Grand potential of free fermions on the triangular lattice with third neighbours at T = 1

The infinite triangular lattice with third neighbours has a site at each integer (r₁,r₂). Sites that differ by (1,0), (0,1) or (1,−1) share a bond of type 1, and those that differ by (2,0), (0,2) or (2,−2) share a bond of type 2. Spinless fermions hop with the one-particle matrix h, whose elements are −3 on type 1 and −1 on type 2, with site energies 1 measured from the chemical potential. With Boltzmann's constant 1, bound W = 1/2 − T ln 2 − Ω, where Ω is the grand potential per site.

Bounds are rounded outwards (lower ones down, upper ones up), and the gaps between them come from the printed numbers.

Over h's eigenvalues ε, Ω = ⟨ε⟩/2 − T⟨ln 2cosh(ε/2T)⟩. So W is the mean of g(x) = ln cosh((1/2)√x) over the spectrum of x = h². As a sum of T ln(1 + x/ν²) over Matsubara frequencies ν, g has derivatives of alternating sign. The largest absolute row sum of h is 25, so x ≤ 625.

Summing the squares in a row of hᵏ gives the diagonal of h²ᵏ.
h²: 6×3² + 7×1² = 61; h⁴: 61² + 6×30² + 6×18² + 6×9² + 18×6² + 6×2² + 6×1² = 12229; h⁶: 6×576² + 6×363² + 317² + 6×216² + 12×207² + 6×90² + 12×81² + 6×54² + 6×30² + 12×18² + 18×9² + 12×3² + 6×1² = 3831571.

For k = 0, 1, …, the moments mₖ = ⟨xᵏ⟩ begin 1, 61, 12229, 3831571, 1463705125, 613678060861. The means of (625 − x)xᵏ begin 564, 25896, 3811554, 931026750, 301137642264.

A Gauss, Radau or Lobatto rule replaces the spectrum by a few weighted nodes with the same moments up to order K, fixing none, one or both ends of x's range as nodes. The others are the roots of a polynomial that is orthogonal under the weight which vanishes at those ends. The rule integrates a Hermite interpolant of g, whose remainder has one sign, so rules with a node at 0 give lower bounds and the others upper bounds.
K = 1: Lobatto gives (564/625) g(0) + (61/625) g(625), so W ≥ 1.152.
   Gauss gives g(61), so W ≤ 3.213.
K = 2: Radau gives 0.6957 g(0) + 0.3043 g(12229/61), so W ≥ 1.943.
   Radau gives 0.97395 g(2158/47) + 0.026050 g(625) ≈ 2.626 + 0.308, so W ≤ 2.934.
K = 3: Lobatto gives 0.6209 g(0) + 0.3682 g(147.2) + 0.01088 g(625) ≈ 0 + 1.9784 + 0.1285, so W ≥ 2.106.
   Gauss, from the roots of 1418x² − 514267x + 14029565, gives 0.8968 g(29.72) + 0.1032 g(333.0) ≈ 1.827 + 0.870, so W ≤ 2.697.
K = 4: Radau, from the roots of x² − 504.051x + 38237.3, gives 0.5157 g(0) + 0.43415 g(93.030) + 0.05015 g(411.0) ≈ 0 + 1.7928 + 0.4736, so W ≥ 2.266.
   Radau, from the roots of x² − 288.277x + 6478.15, gives 0.85546 g(24.565) + 0.139364 g(263.712) + 0.005173 g(625) ≈ 1.5330 + 1.0350 + 0.0611, so W ≤ 2.630.

Gaps are relative to the last row's midpoint, W ≈ 2.43, and some odd K are skipped.
K | W ≥ | W ≤ | gap/W
5 | 2.303 | 2.535 | 9.5%
6 | 2.354 | 2.510 | 6.4%
7 | 2.371 | 2.478 | 4.4%
8 | 2.397 | 2.469 | 3.0%
10 | 2.414 | 2.450 | 1.5%
12 | 2.423 | 2.441 | 0.74%
14 | 2.4278 | 2.4368 | 0.37%
16 | 2.4299 | 2.4346 | 0.19%
18 | 2.4311 | 2.4336 | 0.10%
20 | 2.4317 | 2.4331 | 0.058%
These rules and 20 exact moments took 0.3 s. The high-temperature series begins with about 7.625 − 63.69 + 1330 − 38571 ≈ −37297, with growing terms. At K = 8, knowing only x ≤ 1250 gives W ≤ 2.474, and having no ceiling W ≤ 2.478, which multiply the gap by 1.1 and 1.1.

Now reverse the hopping's sign on the (1,−1) bonds.
h²: 6×3² + 7×1² = 61; h⁴: 61² + 6×18² + 6×9² + 24×6² + 6×2² + 6×1² = 7045; h⁶: 6×360² + 331² + 6×108² + 6×54² + 6×39² + 6×30² + 12×27² + 18×18² + 30×9² + 12×3² + 6×1² = 1006291.
The moments become 1, 61, 7045, 1006291, 157373413, 25757017981, …, first differing at m₂. With the same K for both models, it takes K = 4 to prove that this lowers Ω, by W ≥ 2.695 against the old bound, W ≤ 2.630.